A sum of squares for two coupled anharmonic coordinates

(a) A particle in two dimensions has H = −∇² + V with V = 2x⁴ + 2y⁴ − x²y/4 (ħ²/2m = 1). E₀ is its lowest energy. Enclose E₀ between a sum of squares and a Gaussian.
(b) As in (a), with V = 2x⁴ + 2y⁴ − x²y.
(c) As in (a), with V = 2x⁴ + 2y⁴ − 2x²y.

Bounds are rounded outwards (lower ones down, upper ones up). Gaps and percentages come from the rounded numbers as printed.

(a) For any real vector field W, H = ΣAᵢ†Aᵢ + U with Aᵢ = ∂ᵢ + Wᵢ and U = V + div W − |W|². So E₀ ≥ min U.

W = (4x/3, 4y/3) has div W = 8/3 and |W|² = 16x²/9 + 16y²/9, so
  U = 2x⁴ + 2y⁴ − x²y/4 − 16x²/9 − 16y²/9 + 8/3
    = 2(x² − y/16 − 4/9)² + 2(y² − 73/144)² + (31/128)(y − 64/279)² + 20771/11904
and E₀ ≥ 20771/11904 > 1.74.

W = (5x/4, 5y/4) has div W = 5/2 and |W|² = 25x²/16 + 25y²/16, so
  U = 2x⁴ + 2y⁴ − x²y/4 − 25x²/16 − 25y²/16 + 5/2
    = 2(x² − y²/16 − 133/320)² + (255/128)(y² − 133/300)² + (1/4)(xy − x/2)² + 3x²/80 + y²/10 + 42311/24000
and E₀ ≥ 42311/24000 > 1.76.

Upper bound. Let ψ² be Gaussian with variances (α, β) and mean (0, y₀), so that its kinetic energy is 1/(4α) + 1/(4β). Here ⟨V⟩ = 6α² + 2y₀⁴ + 12y₀²β + 6β² − y₀α/4. With α = 1/4, β = 1/4 and y₀ = 0, E₀ ≤ (1 + 1) + (3/8 + 3/8) = 11/4 = 2.75.

So 1.76 ≤ E₀ ≤ 2.75, a gap of 37% of the zero-point energy. Numerically (uncertified) E₀ ≈ 2.671. On the same scale the lower bounds 1.74 and 1.76 miss it by 35% and 34%, and the upper by 3.0%.

(b) W = (x, y) has div W = 2 and |W|² = x² + y², so
  U = 2x⁴ + 2y⁴ − x²y − x² − y² + 2
    = 2(x² − y/4 − 1/4)² + 2(y² − 3/8)² + (3/8)(y − 1/3)² + 149/96
and E₀ ≥ 149/96 > 1.55.

W = (4x/3, 4y/3 − 1/6) has div W = 8/3 and |W|² = 16x²/9 + 16y²/9 − 4y/9 + 1/36, so
  U = 2x⁴ + 2y⁴ − x²y − 16x²/9 − 16y²/9 + 4y/9 + 95/36
    = 2(x² − y/4 − 4/9)² + 2(y² − 35/72)² + y²/24 + 4591/2592
and E₀ ≥ 4591/2592 > 1.77.

Upper bound. Here ⟨V⟩ = 6α² + 2y₀⁴ + 12y₀²β + 6β² − y₀α. With α = 1/4, β = 1/4 and y₀ = 0, E₀ ≤ (1 + 1) + (3/8 + 3/8) = 11/4 = 2.75.

So 1.77 ≤ E₀ ≤ 2.75, a gap of 37% of the zero-point energy (2.66). Numerically (uncertified) E₀ ≈ 2.662. On the same scale the lower bounds 1.55 and 1.77 miss it by 42% and 34%, and the upper by 3.3%.

(c) W = (x, y) has div W = 2 and |W|² = x² + y², so
  U = 2x⁴ + 2y⁴ − 2x²y − x² − y² + 2
    = 2(x² − y/2 − 1/4)² + 2(y² − 1/2)² + (1/2)(y − 1/2)² + 5/4
and E₀ ≥ 5/4 = 1.25.

W = (x, y − 1/4) has div W = 2 and |W|² = x² + y² − y/2 + 1/16, so
  U = 2x⁴ + 2y⁴ − 2x²y − x² − y² + y/2 + 31/16
    = 2(x² − y/2 − 1/4)² + 2(y² − 3/8)² + 49/32
and E₀ ≥ 49/32 > 1.53.

W = (x, 4y/3 − 2x²/3) has div W = 7/3 and |W|² = 4x⁴/9 − 16x²y/9 + x² + 16y²/9, so
  U = 14x⁴/9 + 2y⁴ − 2x²y/9 − x² − 16y²/9 + 7/3
    = (14/9)(x² − y/14 − 9/28)² + 2(y² − 35/72)² + (10/63)(y − 9/40)² + 2741/1620
and E₀ ≥ 2741/1620 > 1.69.

Upper bound. Here ⟨V⟩ = 6α² + 2y₀⁴ + 12y₀²β + 6β² − 2y₀α. With α = 1/4, β = 1/4 and y₀ = 0, E₀ ≤ (1 + 1) + (3/8 + 3/8) = 11/4 = 2.75.

So 1.69 ≤ E₀ ≤ 2.75, a gap of 40% of the zero-point energy (2.66). Numerically (uncertified) E₀ ≈ 2.629. On the same scale the lower bounds 1.25, 1.53 and 1.69 miss it by 52%, 41% and 35%, and the upper by 4.5%.